Building the Kantorovich potential of four electrons on 9 sites of a kagome lattice

A finite lattice model has four electrons, at most one per site. Along two unit vectors at 60°, the sites are A (2,0), B (3,0), C (2,1), D (0,2), E (1,2), F (2,2), G (3,2), H (4,2), J (0,3):

    A B
     C
  D E F G H
   J

The softened Coulomb pair energy 200/√(r² + 1) is rounded to w = 141, 100, 89, 71, 63, 55, 53, 49 at squared distances r² = 1, 3, 4, 7, 9, 12, 13, 16. The mean occupations are ρ = A 0.3, B 0.15, C 0.25, D 0.4, E 0.55, F 0.65, G 0.6, H 0.45, J 0.65. A plan is a mixture of configurations (lists of occupied sites) with these means, and V is the least mean repulsion of any plan. No quantum state with these occupations has less.

The pair energies are
    B   C   D   E   F   G   H   J
A 141 141  89 100  89  71  55  71
B     141  71  89 100  89  71  63
C         100 141 141 100  71  89
D             141  89  63  49 141
E                 141  89  63 141
F                     141  89 100
G                         141  71
H                              53

Given any potential u on the sites, call a configuration's repulsion minus its sum of u its net energy. If c is the lowest of the 126 net energies, averaging gives V ≥ c + Σ u_i ρ_i. Start from the Hartree potential Σ_{j≠i} w_ij ρ_j, rounded: u = A 318, B 346, C 422, D 349, E 400, F 380, G 335, H 276, J 318. The lowest is BCDH, with c = 503 − 346 − 422 − 349 − 276 = −890, so V ≥ −890 + 1391.3 = 501.3.

If every lowest configuration has at most k electrons in a set S, but ρ(S) > k, raising u on S by δ gains δ(ρ(S) − k), until a fuller configuration ties. Each step scans many sets for an S with a large gain. It lists the configurations that are lowest, then one that ties with them soonest and its present net energy. A site written twice counts double, and is raised by 2δ.
1. S = AGHJ has ρ = 2 but gets 1 from BCDH. BCHJ has 2 there, at 488 − 346 − 422 − 276 − 318 = −874, so δ = 16. Now u = (334, 346, 422, 349, 400, 380, 351, 292, 334), c = −906, V ≥ 517.3.
2. S = EFGHJ has ρ = 2.9 but gets at most 2 from BCDH, BCHJ. BEHJ has 3 there, at 480 − 346 − 400 − 292 − 334 = −892, so δ = 14. Now u = (334, 346, 422, 349, 414, 394, 365, 306, 348), c = −934, V ≥ 529.9.
3. S = DEFGHJ has ρ = 3.3 but gets at most 3 from BCHJ, BEHJ. DEFH has 4 there, at 572 − 349 − 414 − 394 − 306 = −891, so δ = 43. Now u = (334, 346, 422, 392, 457, 437, 408, 349, 391), c = −1063, V ≥ 542.8.
4. S = FG has ρ = 1.25 but gets at most 1 from BEHJ, DEFH. BDFG has 2 there, at 553 − 346 − 392 − 437 − 408 = −1030, so δ = 33. Now u = (334, 346, 422, 392, 457, 470, 441, 349, 391), c = −1096, V ≥ 551.05.
5. S = ACEGHJ has ρ = 2.8 but gets at most 2 from BDFG, DEFG, DEFH. AFGJ has 3 there, at 543 − 334 − 470 − 441 − 391 = −1093, so δ = 3. Now u = (337, 346, 425, 392, 460, 470, 444, 352, 394), c = −1102, V ≥ 553.45.
6. S = ACDEJ has ρ = 2.15 but gets 2 from AFGJ, BEGJ, DEFG, DEFH, DEGH. AEGJ has 3 there, at 543 − 337 − 460 − 444 − 394 = −1092, so δ = 10. Now u = (347, 346, 435, 402, 470, 470, 444, 352, 404), c = −1122, V ≥ 554.95.
7. S = HJ has ρ = 1.1 but gets at most 1 from AEGJ, AFGJ, BEGJ, CEGJ, DEFG, DEFH, DEGH. CFHJ has 2 there, at 543 − 435 − 470 − 352 − 404 = −1118, so δ = 4. Now u = (347, 346, 435, 402, 470, 470, 444, 356, 408), c = −1126, V ≥ 555.35.
8. S = ABCD has ρ = 1.1 but gets 1 from AEGJ, AFGJ, BEGJ, CEGJ, CFHJ, DEFH, DEGH. CDGJ has 2 there, at 564 − 435 − 402 − 444 − 408 = −1125, so δ = 1. Now u = (348, 347, 436, 403, 470, 470, 444, 356, 408), c = −1127, V ≥ 555.45.
9. S = AABBCCDEFGH has ρ = 4.05 but gets 4 from AEGJ, AFGJ, BEGJ, CDGJ, CEGJ, CFHJ, DEFH, DEGH. CDFH has 5 there, at 539 − 436 − 403 − 470 − 356 = −1126, so δ = 1. Now u = (350, 349, 438, 404, 471, 471, 445, 357, 408), c = −1131, V ≥ 555.5.

The lowest configurations can now be mixed into ρ, and such a plan attains the bound:
probability | configuration | repulsion | sum of u
0.25 | AFGJ | 89 + 71 + 71 + 141 + 100 + 71 = 543 | 1674
0.25 | DEFH | 141 + 89 + 49 + 141 + 63 + 89 = 572 | 1703
0.15 | BEGJ | 89 + 89 + 63 + 89 + 141 + 71 = 542 | 1673
0.1 | CFHJ | 141 + 71 + 89 + 89 + 100 + 53 = 543 | 1674
0.05 | AEGJ | 100 + 71 + 71 + 89 + 141 + 71 = 543 | 1674
0.05 | CDFH | 100 + 141 + 71 + 89 + 49 + 89 = 539 | 1670
0.05 | CDGJ | 100 + 100 + 89 + 63 + 141 + 71 = 564 | 1695
0.05 | CEGJ | 141 + 100 + 89 + 89 + 141 + 71 = 631 | 1762
0.05 | DEGH | 141 + 63 + 49 + 89 + 63 + 141 = 546 | 1677
Hence V = 0.25·543 + 0.25·572 + 0.15·542 + 0.1·543 + 0.05·543 + 0.05·539 + 0.05·564 + 0.05·631 + 0.05·546 = 555.5, which is 140.41 below the mean field, Σ_{i<j} w_ij ρ_i ρ_j ≈ 695.91. Relative to that 140.41, the gap was 39% initially, 18% after step 2, 1.5% after step 5, 0.11% after step 7 and 0.036% after step 8.

Since c doesn't depend on ρ, the same u is a tangent bound for every other density:
charge moved | tangent bound | exact | an optimal plan
0.15 from E to A | 555.5 − 0.15·121 = 537.35 | 537.55 | 0.25 AFGJ + 0.2 CDFH + 0.15 BEGJ + 0.1 AEGJ + 0.1 AFHJ + 0.1 DEFH + 0.05 CDGJ + 0.05 DEGH
0.2 from H to A | 555.5 − 0.2·7 = 554.1 | 563.95 | 0.25 AEGJ + 0.25 AFGJ + 0.15 CDFH + 0.1 BDEF + 0.1 CEGJ + 0.1 DEFH + 0.05 BDFJ
0.25 from C to A | 555.5 − 0.25·88 = 533.5 | 534.6 | 0.2 AFHJ + 0.2 DEFH + 0.15 AEGJ + 0.15 BEGJ + 0.1 ADFG + 0.1 AFGJ + 0.05 DEGH + 0.05 DFGJ
0.45 from F to C | 555.5 − 0.45·33 = 540.65 | 549.55 | 0.2 CDFH + 0.2 CEHJ + 0.15 ACGJ + 0.15 AEGJ + 0.1 BDEG + 0.05 BEGJ + 0.05 CDGH + 0.05 CDGJ + 0.05 CEGJ